The spinless Salpeter equation for two massless quarks in the Debye-screened Cornell potential

In the continuum in three dimensions (ħ = c = 1, r in GeV⁻¹), H = 2|p| + V(r), with V = −0.5e^(−0.1r)/r + 2(1 − e^(−0.1r)). Bound the lowest level E for ℓ = 0 and 1. Gaps are relative to the binding energy below 2.

Bounds are rounded outwards (lower ones down, upper ones up). Gaps and other percentages come from the printed numbers.

Two local substitutes for the root give lower bounds. One is Herbst's inequality, which in the sector ℓ is |p| ≥ C/r with C = 2Γ(ℓ/2 + 1)²/Γ(ℓ/2 + ½)². The other uses that the square root is operator monotone: for any φ(r), p² ≥ M = φ′ + (2ℓ + 2)φ/r − φ², so H ≥ V + 2√M if M ≥ 0. From above, the root lies below each tangent (p² + μ²)/(2μ), which gives a Schrödinger operator, and Ritz's method can take it exactly in momentum space. All bounds are proved in interval arithmetic. Brackets show the gap to the best bound on the other side.

For ℓ = 0, where the binding energy is about 0.885 (uncertified):
- With C = 2/π, V + 2C/r ≥ 0.7913, with its minimum at r ≈ 2.2, so E ≥ 0.791 (37%).
- φ = 0.5/r gives M = 0.25/r² and E ≥ 0.652 (52%), tightest at r ≈ 1.7.
- φ = 0.1/r + 0.8r/(4 + r²) gives M = 0.09/r² + 2.24/(4 + r²) − 2.24r²/(4 + r²)² and E ≥ 0.894 (25%), tightest at r ≈ 3.3.
- φ = 0.2/r + 0.79r/(4 + r²) − 0.21r e^(−r) gives M = 0.16/r² + 2.054/(4 + r²) − 0.546e^(−r) + 0.21r e^(−r) − 2.2041r²/(4 + r²)² + 0.3318r²e^(−r)/(4 + r²) − 0.0441r²e^(−2r) and E ≥ 0.934 (20%), tightest at r ≈ 3.2.
- The best φ solves a Klein–Gordon problem: a validated node count shows p² ≥ max(0.989 − V, 0)²/4, so E ≥ 0.989 (14%).
- The tangent μ = 0.33 adds 0.33 to the level of p²/0.33 + V, at most 0.8708, so E ≤ 1.201 (24%).
- The radial function e^(−0.39r) has ⟨V⟩ = 1933991/4259200 ≈ 0.4541 and ⟨p²⟩ = 0.1521, so Jensen's inequality would put its kinetic term below 0.7800. Its momentum density, ∝ p²/(p² + 0.1521)⁴, gives about 0.6621, so E ≤ 1.117 (14%).
- Polynomials of 4, 6 and 8 terms times e^(−0.6r) give E ≤ 1.11661, 1.11548 and 1.11525 (1.2 s).
So 0.989 ≤ E ≤ 1.11525, a gap of 14%. The last Ritz step gained 0.18% of that.

For ℓ = 1, where the binding energy is about 0.449 (uncertified):
- With C = π/2, V + 2C/r ≥ 1.3517, with its minimum at r ≈ 4.6, so E ≥ 1.351 (45%).
- φ = 1.5/r gives M = 2.25/r² and E ≥ 1.320 (51%), tightest at r ≈ 4.5.
- φ = 0.09/r + 2.9r/(25 + r²) gives M = 0.2619/r² + 13.978/(25 + r²) − 14.21r²/(25 + r²)² and E ≥ 1.485 (15%), tightest at r ≈ 6.2.
- The best φ gives E ≥ 1.523 (6.2%).
- The tangent μ = 0.36 adds 0.36 to the level of p²/0.36 + V, at most 1.2463, so E ≤ 1.607 (19%).
- The radial function r e^(−0.39r) has ⟨V⟩ ≈ 0.8456 and ⟨p²⟩ = 0.1521, so Jensen's inequality would put its kinetic term below 0.7800. Its momentum density, ∝ p⁴/(p² + 0.1521)⁶, gives about 0.7062, so E ≤ 1.552 (6.5%).
- Polynomials of 4, 6 and 8 terms times r e^(−0.4r) give E ≤ 1.55093, 1.55089 and 1.55088 (1.3 s).
So 1.523 ≤ E ≤ 1.55088, a gap of 6.2%. The last Ritz step gained under 0.1% of that.

The step from ℓ = 0 to ℓ = 1 is therefore between 0.40 and 0.57 GeV.